Saturation field of competing exchange on the line graph of the ruby lattice, J = (−1, 1, 0.8, 0.8)

Spins 1/2 sit on the infinite line graph of the ruby lattice (a site on each of its bonds, with two sites joined if those bonds meet). Its 2D cell has twelve sites (A1 to A6, B1 to B6), and B5(−1,0) is B5 shifted by (−1,0) cells. Each cell's 36 bonds form four symmetry classes:
class 1, J₁ = −1: A1–B1, A1–B2, A2–B5(−1,0), A2–B6, A3–B1, A3–B2, A4–B3, A4–B4(0,1), A5–B3(0,−1), A5–B4, A6–B5, A6–B6(1,0) (making squares)
class 2, J₂ = 1: A1–B3, A1–B6, A2–B1, A2–B3(−1,0), A3–B4, A3–B5, A4–B2, A4–B6(0,1), A5–B1, A5–B5(0,−1), A6–B2, A6–B4(1,0) (making dodecagons)
class 3, J₃ = 0.8: A1–A2, A1–A4, A2–A5(−1,1), A3–A5, A3–A6, A4–A6(−1,1) (making hexagons)
class 4, J₄ = 0.8: B1–B4, B1–B6, B2–B3, B2–B5, B3–B5, B4–B6 (making triangles)
H = Σ J Sᵢ·Sⱼ − h Σ Sᶻᵢ counts each bond once, with ħ = 1. Bound h*, the least h at which the fully polarized state is a ground state.

Bounds are rounded outwards (lower ones down, upper ones up), and a tiny safety margin can shift even round values. Gaps come from the printed bounds.

Let p₁, p₂, p₃, p₄ average the singlet projector Π = 1/4 − S·S by class, and n average ν = 1/2 − Sᶻ. A cell's energy exceeds the polarized state's by 12p₁ − 12p₂ − 4.8 p₃ − 4.8 p₄ + 12hn. Since 0 ≤ Πᵢⱼ ≤ νᵢ + νⱼ, and the antiferromagnetic couplings sum to 3.6 at A1 and 3.6 at B1, h* ≤ 3.6.

Give a magnon, or one flipped spin, the amplitudes u = −4, 4, −4, 3, 3, 4, −4, −4, 0, 0, 4, 4 on A1, A2, A3, A4, A5, A6, B1, B2, B3, B4, B5, B6, changing sign with each step along the second axis. A bond's Π is then (Δu)²/2, and by class Σ(Δu)² is 4 × 3² = 36, 4 × 4² + 4 × 7² + 4 × 8² = 516, 4 × 7² + 2 × 8² = 324 and 4 × 4² + 2 × 8² = 192. So h* ≥ (−36 + 516 + 0.8 × 324 + 0.8 × 192)/(2 × 146) = 1116/365 > 3.057.

This optimized state lies below the polarized one for h under its entry, by interval arithmetic.
state | h* ≥
one magnon, with Bloch phases (120°, −120°) per cell | 3.143
A search for compact bound states of two, three or four magnons found none that beats one magnon.

Spread the coefficients of 12p₁ − 12p₂ − 4.8 p₃ − 4.8 p₄ + 12hn over a cluster to make an operator W, perhaps with added terms whose weights cancel over equivalent places. If W ≥ 0, then summing its symmetry copies shows that no state lies below the polarized one, so h* ≤ h. Here is one of 12 clusters tried with tuned weights, the best trade-off of bound and simplicity in its size range:
I, B1 with two of its six neighbours and two further sites: B1, B4, B6, A4(0,−1), A6(−1,0)
The table has the best h at which a search by Newton's method certified each, to 0.001, with the number of free weights in brackets.
cluster | sites | equal weights | tuned weights | added pair terms | added three-site terms | gap relative to 3.143 | seconds
I | 5 | 3.858 | 3.144 (2) | 3.144 (4) | 3.144 (5) | 0.032% | 0.3

At h = 3.15, number the sites of I from 1 to 5 and share out these weights evenly:
Π, class 1, total 12: 12 over 2–4, 3–5
Π, class 2, total −12: −12 over 2–5, 3–4
Π, class 3, total −4.8: −4.8 over 4–5
Π, class 4, total −4.8: −8.38 over 1–2, 1–3; 3.58 over 2–3
ν, A sites, total 18.9: 18.9 over 4, 5
ν, B sites, total 18.9: 6.3 over 1; 12.6 over 2, 3
With 1 to 5 flipped spins, W's lowest levels are 0.015, 1.3, 8.7, 21, 38. Interval Cholesky factorization proves W ≥ 0.014 outside the polarized state, where it vanishes, so h* ≤ 3.15. The table's 3.144 comes from a separate certificate at that h, with the weights tuned to seven decimals.

The best upper bound is the table's entry for I with tuned weights, whose certificate isn't printed. So 3.143 ≤ h* ≤ 3.144. The two sides are only 0.001 apart.